The hyperfine ground state of a trapped electron with 94 nuclei

A spin 1/2, S₁, has H = Σ A S₁·I (model values, MHz) with 6 × ³⁵Cl (I = 3/2, A = 40), 8 × ³⁵Cl (I = 3/2, A = 20), 8 × ¹⁹F (I = 1/2, A = 15), 24 × ²³Na (I = 3/2, A = 10), 24 × ³⁹K (I = 3/2, A = 8) and 24 × ³⁵Cl (I = 3/2, A = 1). Bound the lowest energy E₀.

Bounds are rounded outwards (lower ones down, upper ones up), term by term in the sums for δ. Errors come from the printed bounds.

E₀ is at least the sum of the minima of H's parts, and for spins a ≤ b a dot product lies between −a(b+1) and ab. Nucleus by nucleus, E₀ ≥ −6×40×(1/2)×(3/2 + 1) − 8×20×(1/2)×(3/2 + 1) − 8×15×(1/2)×(1/2 + 1) − 24×10×(1/2)×(3/2 + 1) − 24×8×(1/2)×(3/2 + 1) − 24×1×(1/2)×(3/2 + 1) = −1160.

Call the groups' total spins S₂ to S₇. A star of bonds has no sign problem, so by Perron–Frobenius the ground state has each at its largest size, K = 6×3/2 = 9 for S₂, 8×3/2 = 12 for S₃, 8×1/2 = 4 for S₄, 24×3/2 = 36 for S₅, 24×3/2 = 36 for S₆ and 24×3/2 = 36 for S₇. Lieb–Mattis gives its total spin, S = |9 + 12 + 4 + 36 + 36 + 36 − 1/2| = 265/2. The collinear state gives E₀ ≤ −(1/2)×(40×9 + 20×12 + 15×4 + 10×36 + 8×36 + 1×36) = −672, and group by group E₀ ≥ −40×(1/2)×(9 + 1) − 20×(1/2)×(12 + 1) − 15×(1/2)×(4 + 1) − 10×(1/2)×(36 + 1) − 8×(1/2)×(36 + 1) − 1×(1/2)×(36 + 1) = −719.

Slice the couplings into nested layers, each with one coupling to a sum of spins S(…):
  20 S₁·S₂ ≥ −20×(1/2)×(9 + 1) = −100
  5 S₁·S(2,3) ≥ −5×(1/2)×(21 + 1) = −55
  5 S₁·S(2,3,4) ≥ −5×(1/2)×(25 + 1) = −65
  2 S₁·S(2,3,4,5) ≥ −2×(1/2)×(61 + 1) = −62
  7 S₁·S(2…6) ≥ −7×(1/2)×(97 + 1) = −343
  S₁·S(2…7) ≥ −1×(1/2)×(133 + 1) = −67
So E₀ ≥ −692.

For spin 1/2 and A > 0 the ground state has every group up and the central spin down, mixed with single flip-flops. Its energy is −ΣAK/2 − δ, where the secular equation reads δ = Σ A²K/(2ΣAK + 2δ − A). Here 2ΣAK = 2688 and A²K = 40²×9 = 14400, 20²×12 = 4800, 15²×4 = 900, 10²×36 = 3600, 8²×36 = 2304, 1²×36 = 36. The right side falls with δ, so upper and lower bounds alternate, starting from half the largest A:
  δ ≤ 20 gives δ ≥ 14400/2688 + 4800/2708 + 900/2713 + 3600/2718 + 2304/2720 + 36/2727 ≥ 5.357 + 1.772 + 0.331 + 1.324 + 0.847 + 0.013 = 9.644
  δ ≥ 9.644 gives δ ≤ 14400/2667.288 + 4800/2687.288 + 900/2692.288 + 3600/2697.288 + 2304/2699.288 + 36/2706.288 ≤ 5.399 + 1.787 + 0.335 + 1.335 + 0.854 + 0.014 = 9.724
So E₀ ≥ −(2688/4 + 9.724) = −681.724, and E₀ ≤ −681.644.

From above, couple spins of sizes a and b to c (a ⊗ b → c), step by step. In a coupled state Sᵢ acts as gᵢS(X) (projection theorem), with g = 1 at first. Joining X to Y adds the energy G times the product S(X)·S(Y), where G = Σ A gᵢgⱼ over the bonds between them:
  Align S(2…6) to 97: g = 4/97 for spin 4, 9/97 for spin 9, 12/97 for spin 12 and 36/97 for spin 36.
  S₁ with S(2…6), 1/2 ⊗ 97 → 193/2: product (9408.75 − 0.75 − 9506)/2 = −49, G = 40×(9/97) + 20×(12/97) + 15×(4/97) + 10×(36/97) + 8×(36/97) = 1308/97, energy −64092/97; g scales by (0.75 − 49)/9408.75 = −1/195 and 196/195.
  S(1…6) with S₇, 193/2 ⊗ 36 → 265/2: product (17688.75 − 9408.75 − 1332)/2 = 3474, G = 1×(−1/195) = −1/195, energy −1158/65.
So E₀ ≤ −64092/97 − 1158/65 < −678.55, with S = 265/2.

Diagonalizing 7 states certifies −681.7202 ≤ E₀ ≤ −681.7201 MHz. Measured from the upper end, and relative to the 9.7201 that it gains below the collinear state, the errors are 4921% for nuclei, 384% for groups, 106% for layers, 0.040% for δ's lower bound on E₀ and 33% for the coupled state. At total Sᶻ = 265/2, ⟨Sᶻ⟩ ≈ −0.493 for S₁, 8.996 for S₂, 11.999 for S₃, 4.000 for S₄, 35.999 for S₅, 35.999 for S₆ and 36.000 for S₇.